Ten strictly correlated electrons in a Gaussian dot

In the continuous plane, ten electrons have a density ρ ∝ exp(−r²). Pairs at distance d repel with w = 1/d − 1/√(d² + 16). V is the least mean repulsion of any plan, a joint distribution of the 10 positions with density ρ.

Bounds on V are rounded outwards (lower ones down, upper ones up), and percentages come from the printed numbers unless stated otherwise.

A first bound uses only ∫r²ρ = 10·1 = 10. As Σ_{i<j} d² = 10Σ|r_i|² − |Σr_i|², the mean d² of the 45 pairs is at most (2/9)·10 ≈ 2.22, and since w is falling and convex in d², V is at least 45 times w at that d²: V ≥ 19.6.

Upper bounds. The mean number N(r) within r is 1, 2, … at r = 0.325, 0.472, 0.597, 0.715, 0.833, 0.957, 1.10, 1.27, 1.52. Cut ρ into 2000 thin annuli of equal weight, deal them into 200 equally likely configurations, optimize each one's angles and rotate it at random. Placing electrons at N(r) = t, 1 + t, 2 + t, … for 0 < t < 1 gives V ≤ 29.351, the zigzag t, 2 − t, 2 + t, 4 − t, 4 + t, … gives 29.216, and annealing the deal gives 29.167 (8 s).

Lower bounds. Suppose w ≥ g = u(r) + u(r′) + Σ_{l≤L} K_l(r, r′) cos lθ at all radii and mutual angles θ, where each kernel K_l is positive semidefinite. Summed over all pairs and self-pairs, its term is a sum of squared multipole moments, which average at least those of ρ (zero for l > 0). So V ≥ 9∫ρu + ½∬ρρK₀ − ½Σ∫ρK_l(r, r). A semidefinite program finds g in 18 radial splines, and interval arithmetic checks it everywhere, lowering it slightly where needed. Gaps to the best plan are relative to its repulsion:
L | unknowns | V ≥ | gap | time | g at r = r′ = 0.83
0 | 171 | 18.946 | 35% | 4 s | 0.372
1 | 342 | 25.942 | 11% | 5 s | 0.606 + 0.333 cos θ
2 | 513 | 28.217 | 3.3% | 8 s | 0.743 + 0.524 cos θ + 0.152 cos 2θ
3 | 684 | 28.952 | 0.74% | 8 s | 0.829 + 0.654 cos θ + 0.245 cos 2θ + 0.074 cos 3θ
4 | 855 | 29.121 | 0.16% | 10 s | 0.875 + 0.722 cos θ + 0.302 cos 2θ + 0.111 cos 3θ + 0.028 cos 4θ
6 | 1197 | 29.134 | 0.11% | 13 s | 0.891 + 0.748 cos θ + 0.323 cos 2θ + 0.128 cos 3θ + 0.040 cos 4θ + 0.007 cos 5θ
8 | 1539 | 29.135 | 0.11% | 18 s | 0.890 + 0.747 cos θ + 0.321 cos 2θ + 0.127 cos 3θ + 0.039 cos 4θ + 0.007 cos 5θ + 0.001 cos 8θ
Terms of g under 0.0005 in size are left out.

So 29.135 ≤ V ≤ 29.167. What follows is uncertified. In the best plan, multipole fluctuations account for 3% of the unrounded gap (l = 0), 14% (l = 1), 17% (l = 2), 6% (l = 3), 2% (l = 4) and 3% (l = 5). The rest is any other l, w − g on the plan's pairs, and discretization.

The bound's derivative approximates the Kantorovich potential v = δV/δρ; a trap −v would balance the repulsion. The last three columns are averages over the best plan, for an electron at r and for the count within r:
r | N(r) | ρ | v − v(2) | outward force | distance to nearest neighbour | count's variance
0.14 | 0.19 | 3.1 | 7.50 | 1.4 | 0.62 | 0.16
0.25 | 0.61 | 3.0 | 7.24 | 2.7 | 0.62 | 0.24
0.41 | 1.55 | 2.7 | 6.65 | 4.3 | 0.61 | 0.25
0.54 | 2.53 | 2.4 | 6.03 | 5.0 | 0.63 | 0.36
0.66 | 3.53 | 2.1 | 5.38 | 5.5 | 0.64 | 0.25
0.77 | 4.47 | 1.8 | 4.75 | 5.9 | 0.66 | 0.59
0.89 | 5.47 | 1.4 | 4.06 | 5.7 | 0.70 | 0.42
1 | 6.32 | 1.2 | 3.46 | 5.3 | 0.73 | 0.31
1.2 | 7.63 | 0.75 | 2.48 | 4.5 | 0.83 | 0.44
1.4 | 8.59 | 0.45 | 1.66 | 3.8 | 0.93 | 0.24
1.7 | 9.44 | 0.18 | 0.701 | 2.7 | 1.1 | 0.25
2 | 9.82 | 0.058 | 0 | 2.0 | 1.3 | 0.15

How closely the rounded series for g follow w at r = r′ = 0.83:
θ | w | L = 1 | L = 2 | L = 4 | L = 8
15° | 4.366 | 0.928 | 1.381 | 1.926 | 2.000
30° | 2.079 | 0.894 | 1.273 | 1.637 | 1.671
45° | 1.327 | 0.841 | 1.114 | 1.279 | 1.285
60° | 0.960 | 0.773 | 0.929 | 0.960 | 0.960
75° | 0.747 | 0.692 | 0.747 | 0.736 | 0.741
90° | 0.612 | 0.606 | 0.591 | 0.601 | 0.609
105° | 0.522 | 0.520 | 0.476 | 0.519 | 0.521
120° | 0.460 | 0.440 | 0.405 | 0.460 | 0.460
150° | 0.392 | 0.318 | 0.365 | 0.387 | 0.390
180° | 0.372 | 0.273 | 0.371 | 0.372 | 0.370

Each program's dual is a relaxed pair distribution. In any plan 10 + 2⟨Σ_{i<j} cos lθ⟩ is a mean square, but these distributions need to keep it nonnegative only for l ≤ L:
l | L = 1 | L = 2 | L = 4 | L = 8 | plan
1 | 0.4 | 0.1 | 0.3 | 0.3 | 0.3
2 | −74 | 1.7 | 0.3 | 0.3 | 0.2
3 | 35 | −63 | 4 | 4 | 1.8
4 | 82 | 44 | 5 | 5 | 5
5 | −27 | 12 | −14 | 1.0 | 2.6
6 | −44 | 58 | 58 | 30 | 36

Some of the plan's configurations, as radii and angles from the outermost, with their repulsion before rounding:
1.5 at 0°, 1.4 at 136°, 1.2 at 282°, 1.2 at 211°, 0.75 at 38°, 0.74 at 96°, 0.62 at 327°, 0.58 at 167°, 0.52 at 248°, 0.10 at 58°: repulsion 29.3
1.7 at 0°, 1.4 at 147°, 1.2 at 284°, 1.1 at 217°, 0.84 at 43°, 0.77 at 101°, 0.65 at 335°, 0.53 at 170°, 0.45 at 257°, 0.18 at 53°: repulsion 29.3
1.8 at 0°, 1.3 at 156°, 1.2 at 286°, 1.0 at 222°, 0.91 at 47°, 0.79 at 106°, 0.67 at 341°, 0.50 at 172°, 0.41 at 265°, 0.23 at 55°: repulsion 29.2
1.9 at 0°, 1.3 at 165°, 1.1 at 290°, 0.97 at 52°, 0.95 at 228°, 0.83 at 111°, 0.69 at 348°, 0.47 at 174°, 0.38 at 274°, 0.27 at 60°: repulsion 29.1
2.2 at 0°, 1.3 at 174°, 1.1 at 296°, 1.0 at 58°, 0.89 at 234°, 0.85 at 117°, 0.71 at 356°, 0.45 at 178°, 0.35 at 284°, 0.31 at 66°: repulsion 28.8